Diffusion coefficient of an exclusion process with neighbour-dependent hopping

Each site of an infinite chain is empty (0) or holds a particle (1). Strings of adjacent sites change at these rates:
0100 ⇌ 0010: 10 both ways
0101 ⇌ 0011: 1 both ways
1100 ⇌ 1010: 10 both ways
In equilibrium the sites are independent, and 0, 1 have probabilities 3/4, 1/4. Particles are conserved, so there is no gap: if nothing else is conserved, hydrodynamics predicts that a wave of small wave number k relaxes at the rate Dk². Bound the Green–Kubo coefficient D.

Bounds are rounded outwards (lower ones down, upper ones up). Percentages come from the printed bounds, and the one after “at least” is rounded down.

The density is 1/4, and the particle number's variance per site is χ = 3/16. By the Varadhan–Spohn formula, Dχ is the infimum of ΣPc(d + δG)². The sum is over the forward moves, of probability P, rate c and particle displacement d, and δG is the change in any weighted count G of local patterns. G = 0 gives Dχ ≤ (27/256)(10) + (9/256) + (9/256)(10) = 369/256, so D ≤ 123/16.

Upper bounds. Let N count a pattern, with * for any site. Scaling one count optimally removes b²/A, where b = ΣPc·d·δG and A = ΣPc·δG². For G = N(11), the flux Pc splits by (d, δG) as (1, −1): 45/128, (1, 0): 135/128, (1, 1): 9/256. The best distinct gains from a pattern of up to 4 sites that contains no 0, alone or less its mirror image:
G | b | A | D ≤
N(11) | −81/256 | 99/256 | 6.307
N(1*1) | 81/256 | 1899/2048 | 7.112
N(111) | −81/1024 | 99/1024 | 7.343
N(11*1) | 27/4096 | 1161/8192 | 7.686
N(1111) | −81/4096 | 99/4096 | 7.602
N(1*11) − N(11*1) | −27/2048 | 0.3123 | 7.685
Together, N(11) and N(1*11) − N(11*1) have A = [[12672,3888], [3888,10233]]/32768 and b = (−81/256, −27/2048). The weights −A⁻¹b = (0.911, −0.304) remove b·A⁻¹b, and give D ≤ 6.171.

Lower bounds. Take other reversible rates a, of either sign, on the same moves, such that forward minus backward rates in a window equal h(window less its last site) − h(window less its first). Then ΣPa·δG = 0 for every G, and Cauchy–Schwarz gives Dχ ≥ (ΣPad)²/Σ(Pa²/c).
With each rule padded to 4 sites, take a = 2 for 0100→0010, 1 for 0101→0011, 1 for 1100→1010. Then h = 2[*1*] − [*11] + [1*1] − [11*], where brackets test a pattern. So Dχ ≥ (9/32)²/(207/2560), and D ≥ 120/23.
With each rule padded to 6 sites, take a = 5 for 001000→000100, 4 for 001001→000101, 4 for 101000→100100, 3 for 101001→100101, 2 for 001010→000110, 2 for 001011→000111, 1 for 101010→100110, 1 for 101011→100111, 2 for 011000→010100, 1 for 011001→010101, 2 for 111000→110100, 1 for 111001→110101. Then h = 5[**1**] − [**1*1] − 3[**11*] + [**111] + [*1**1] + 2[*1*1*] − [*1*11] − 3[*11**] + [*111*] + [1**1*] − [1*1**] − [11*1*] + [111**]. So Dχ ≥ (153/256)²/(7029/20480), and D ≥ 5.550.

Optimizing over all patterns, or all such rates, within a window:
sites | independent choices of a | D ≥ | D ≤ | seconds
2 | – | – | 6.307 | <0.01
3 | – | – | 6.307 | <0.01
4 | 1 | 5.217 | 6.142 | <0.01
5 | – | – | 6.109 | 0.01
6 | 2 | 5.555 | 6.087 | 0.02
7 | – | – | 6.079 | 0.2
8 | 5 | 5.954 | 6.075 | 0.6
10 | 14 | 6.007 | – | 1

So 6.007 ≤ D ≤ 6.075, a width of 1.1% of the upper bound. The uncorrelated estimate G = 0 is too high by at least 26%. With the same rates at other densities (a on 8 sites, G on 7):
density | bound from G = 0 | D ≥ | D ≤
1/28 | 9.678 | 9.406 | 9.416
1/10 | 9.090 | 8.323 | 8.373
1/2 | 5.250 | 2.986 | 3.062
3/4 | 2.688 | 1.140 | 1.151